Enclosing the natural occupation numbers of trans-FNNF

FNNF is a chain F–N–N–F with dihedral angle τ (0° is cis), with its middle bond along z, lying in the yz plane when planar. It has F–N = 1.37 Å, N–N = 1.22 Å, ∠FNN = 106° and τ = 180°. Ĥ is the Coulomb Hamiltonian of 24 electrons (8 more are frozen) in 14 orbitals: 3ag² 3bu² 4ag² 4bu² 5ag² 5bu² 1au² 1bg² 6ag² 6bu² 2au² 7ag² of Hartree–Fock (RHF) in cc-pVDZ, and the lowest 2 of the 4 virtual combinations closest to the STO-3G space. Its rounded integrals define a finite-basis problem, not the continuum one. Energies are in mEh, with totals counted from E(RHF) = −307.599 Eh. The Fock levels are 3ag −1725 (68% on F), 3bu −1685 (85% on F), 4ag −1392 (71% on N), 4bu −955 (53% on N), 5ag −816 (59% on F), 5bu −803 (55% on F), 1au −781 (63% on F), 1bg −729 (96% on F), 6ag −690 (91% on F), 6bu −645 (63% on F), 2au −546 (64% on N), 7ag −544 (78% on N), 2bg 124 (96% on N) and 7bu 250 (52% on N). Percentages are uncertified weights of orbitals on sets of like atoms and, below, of vectors in excitations i → a of the RHF determinant (only the largest are listed).

ψ is the lowest of 857 ¹Ag states (in C₂h), and n₁ ≥ … ≥ n₁₄ are the eigenvalues of its spin-summed one-electron density matrix. Given sharp floors L under its energy and β under the next level, bound them from the energies E and occupations of trial states φ: the normalized Møller–Plesset wavefunctions through a given order. Bounds are rounded outwards. Widths are taken from the printed bounds; other table entries, intermediate steps and diagnostics use unrounded values.

As an exception, sums of occupations come from their rounded bounds. The margin (±) from Weyl's inequality is rounded up.

The second ¹Ag level (69% 6bu → 7bu), rounded down, is β = 383. A verified Cholesky factorization of Ĥ − β plus a rank-one term proves that only ψ lies below it (this step needs the whole matrix, and is not timed below). A converged Temple bound gives L ≈ −75.925. By Eckart, the angle between φ and ψ has sin²θ ≤ (E − L)/(β − L). Half of any orbital's occupation is a probability, sin²α, and no measurement separates two states by more than their angle, so α moves by at most θ. By min–max this holds for each n_k.

Order 2 lies 2.2318 above L, so θ ≤ arcsin √(2.2318/458.925) ≈ 0.06980. Its n₁₃ = 0.0742 has α = 0.1938, so ψ's lies between 2 sin²(0.1938 − θ) and 2 sin²(0.1938 + θ), in [0.030, 0.136]. Its n₁₂ = 1.9361 has α = 1.3910, so ψ's lies between 2 sin²(1.3910 − θ) and 2 sin²(1.3910 + θ), in [1.878, 1.976]. Weyl's inequality with the trace distance gives only n₁₃ = 0.0742 ± 0.140, which does not even prove it positive. The last column divides by the uncertified true n₁₃ = 0.109.
φ | dimension | ms to find φ | E − L | θ ≤ | true θ (uncertified) | n₁₂ of φ | of ψ | n₁₃ of φ | of ψ | width/n₁₃
RHF | 1 | <0.1 | 75.9 | 0.419 | 0.27 | 2 | [1.669, 2] | 0 | [0, 0.331] | 3.0
order 1 | 92 | 0.6 | 11.4 | 0.159 | 0.11 | 1.9696 | [1.845, 2] | 0.0383 | [0, 0.172] | 1.6
order 2 | 857 | 0.9 | 2.23 | 0.0698 | 0.051 | 1.9361 | [1.878, 1.976] | 0.0742 | [0.030, 0.136] | 0.97
order 3 | 857 | 1 | 0.475 | 0.0322 | 0.023 | 1.9171 | [1.889, 1.941] | 0.0945 | [0.069, 0.124] | 0.50
order 4 | 857 | 1 | 0.108 | 0.0154 | 0.0099 | 1.9082 | [1.894, 1.921] | 0.1033 | [0.090, 0.118] | 0.26
order 6 | 857 | 2 | 0.0106 | 0.00480 | 0.0021 | 1.9030 | [1.8988, 1.9071] | 0.1086 | [0.1042, 0.1130] | 0.081
order 8 | 857 | 2 | 0.00221 | 0.00220 | 0.00076 | 1.9025 | [1.9005, 1.9044] | 0.1092 | [0.1071, 0.1112] | 0.038

With order 8's θ ≤ 0.00220, the largest occupations are:
occupation | φ's natural orbital | in φ | α | in ψ
n₁ | 51% 5bu | 1.9999 | 1.5641 | [1.99984, 1.99996]
n₂ | 45% 6ag | 1.9999 | 1.5631 | [1.99980, 1.99995]
n₃ | 75% 3ag | 1.9999 | 1.5622 | [1.99976, 1.99992]
n₄ | 90% 3bu | 1.9998 | 1.5619 | [1.99975, 1.99991]
n₅ | 64% 4ag | 1.9996 | 1.5562 | [1.99943, 1.99970]
n₆ | 100% 1bg | 1.9971 | 1.5326 | [1.99673, 1.99741]
n₇ | 83% 1au | 1.9969 | 1.5315 | [1.99656, 1.99726]
n₈ | 43% 4bu | 1.9961 | 1.5264 | [1.99565, 1.99644]
n₉ | 42% 7ag | 1.9954 | 1.5228 | [1.99497, 1.99582]
n₁₀ | 44% 4bu | 1.9906 | 1.5023 | [1.9900, 1.9913]
n₁₁ | 42% 6ag | 1.9818 | 1.4751 | [1.9809, 1.9826]

The weak occupations, from n₁₃ on and including those not shown, add up to [0.1375, 0.1438], while 24 less the others gives [0.135, 0.147]. Between 0.02 and 1.98, a common rule for choosing active orbitals, lie n₁₂ to n₁₄, and provably no others. Lowering L by 0.1 would widen n₁₃ to [0.096, 0.124], by 1 to [0.070, 0.156] and by 10 to [0.015, 0.279].

Varying N–N, with new orbitals, order 8 gives:
N–N | E − L | β − L | θ ≤ | n₁₂ of φ | of ψ | n₁₃ of φ | of ψ
1.10 Å | 0.00118 | 431 | 0.00166 | 1.9380 (2au) | [1.9368, 1.9392] | 0.0728 (2bg) | [0.0715, 0.0741]
1.22 Å | 0.00221 | 459 | 0.00220 | 1.9025 (2au) | [1.9005, 1.9044] | 0.1092 (2bg) | [0.1071, 0.1112]
1.30 Å | 0.00324 | 424 | 0.00277 | 1.8696 (2au) | [1.8668, 1.8724] | 0.1423 (2bg) | [0.1394, 0.1452]
1.50 Å | 0.00926 | 324 | 0.00535 | 1.7611 (2au) | [1.754, 1.768] | 0.2509 (2bg) | [0.243, 0.259]

So n₁₃ rises at each step from 1.10 Å to 1.50 Å.